(s + p)⊗t₁ᵤ pseudo-Jahn–Teller model: lowest level of a sector

A level |s⟩ (σz = −1) and three degenerate levels |i⟩ (σz = +1) are mixed by three degenerate vibrations aᵢ. Their number of quanta, N = Σaᵢ†aᵢ, has no cut-off, and in units of one quantum
H = N + 2.5σz + 0.8Σᵢ(|s⟩⟨i| + |i⟩⟨s|)(aᵢ + aᵢ†).
Enclose the lowest energy E among the states that H connects to |s⟩ with no quanta.

Bounds are rounded outwards (lower ones down, upper ones up). Gaps, misses and percentage errors come from the printed numbers.

Rotations and reflections leave one state for each N: (Σaᵢ†²)ʲ on the starting state for N = 2j, and Σaᵢ†|i⟩⟨s| on that for N = 2j+1. Raising an |s⟩ state gives Σaᵢaᵢ† = N + 3 as the squared norm, and lowering it gives N. In this chain d(n) = ⟨n|H|n⟩ and β(n) = ⟨n−1|H|n⟩², counting sites from 0.
d(2j) = 2j − 2.5, β(2j) = 0.64(2j).
d(2j+1) = (2j+1) + 2.5 = 2j + 3.5, β(2j+1) = 0.64(2j+3).
Thus d = −2.5, 3.5, −0.5, 5.5, 1.5, 7.5, 3.5, 9.5, … and β = 0, 1.92, 1.28, 3.2, 2.56, 4.48, 3.84, 5.76, ….

For any weight q > 0, a link can lower the energy by at most qψ(n)² + (β/q)ψ(n−1)², by a completed square. So H ≥ diag R, with R(n) = d(n) − q(n) − β(n+1)/q(n+1) and q(0) = 0. The weights q(2j) = 2j and q(2j+1) = 2j+3 give
R(2j) = 2j − 2.5 − 2j − 0.64 = −3.14,
R(2j+1) = 2j + 3.5 − (2j+3) − 0.64 = −0.14.
So R = −3.14, −0.14, −3.14, −0.14, −3.14, … and E ≥ R(0) = −3.14.

Now keep sites 0 to 4 exact. For the tail, q(2j) = 0.8(2j) and q(2j+1) = 0.8(2j+3) give
R(2j) = 2j − 2.5 − 0.8(2j) − 0.8 = 0.4j − 3.3,
R(2j+1) = 2j + 3.5 − 0.8(2j+3) − 0.8 = 0.4j + 0.3.
Beyond site 4, R(n) ≥ R(6) = −2.1 ≥ x = −2.84, so there the pivots of H − x, eliminated inwards by p(n) = d(n) − x − β(n+1)/p(n+1), are at least q(n). From q(5) = 5.6, rounding down:
p(4): 4.34 − 4.48/5.6 → 3.54
p(3): 8.34 − 2.56/3.54 → 7.616
p(2): 2.34 − 3.2/7.616 → 1.919
p(1): 6.34 − 1.28/1.919 → 5.672
p(0): 0.34 − 1.92/5.672 → 0.001
All are positive, so E ≥ −2.84. The state ψ = (50, −12, 7, −2, 1) has Σψ² = 2698 and Σdψ² = −6250 + 504 − 24.5 + 22 + 1.5 = −5747, and the links subtract 2(600√1.92 + 84√1.28 + 14√3.2 + 2√2.56) ≥ 1909.3, so ⟨H⟩ ≤ (−5747 − 1909.3)/2698 ≤ −2.837.

The coupling lowers the level by S = d(0) − E ≈ 0.338. Each row is a separate certificate, whose pivots keep more digits than the worked ones.
last site kept | lower (pivots) | upper (chain cut there) | gap/S | time
1 | −2.900 (tail) | −2.804 | 0.28 | 3 ms
2 | −2.848 | −2.832 | 0.047 | 3 ms
3 | −2.83863 | −2.83786 | 0.0023 | 4 ms
4 | −2.83855 | −2.83840 | 4.4e-4 | 3 ms
6 | −2.83848108 | −2.83848033 | 2.2e-6 | 4 ms
7 | −2.838480770 | −2.838480738 | 9.5e-8 | 4 ms
(tail): set by the least R further out.

The bound −3.14 misses by 89% of S, of which 56% is ⟨R⟩ − R(0) and 44% the dropped squares. Uncertified, ⟨N⟩ ≈ 0.0973 and ⟨σz⟩ ≈ −0.888.

Second-order perturbation theory about site 0 gives −2.5 − 1.92/6 ≈ −2.82000, which is too high by 5.5% of S. Fourth order adds (1.92/6²)(1.92/6 − 1.28/2) ≈ −0.01707, and the sum, −2.83707, is too high by 0.42% of S.

With the couplings scaled by λ, new round weights, and the miss and S taken from each row's upper bound:
λ | bound from the least R | E | its miss/S
0.25 | −2.5400 | [−2.5201, −2.5200] | 100%
0.5 | −2.6600 | [−2.5811, −2.5810] | 98%
1.5 | −3.940 | [−3.323, −3.322] | 75%
2 | −5.060 | [−4.133, −4.132] | 57%
3 | −8.26 | [−7.01, −7.00] | 28%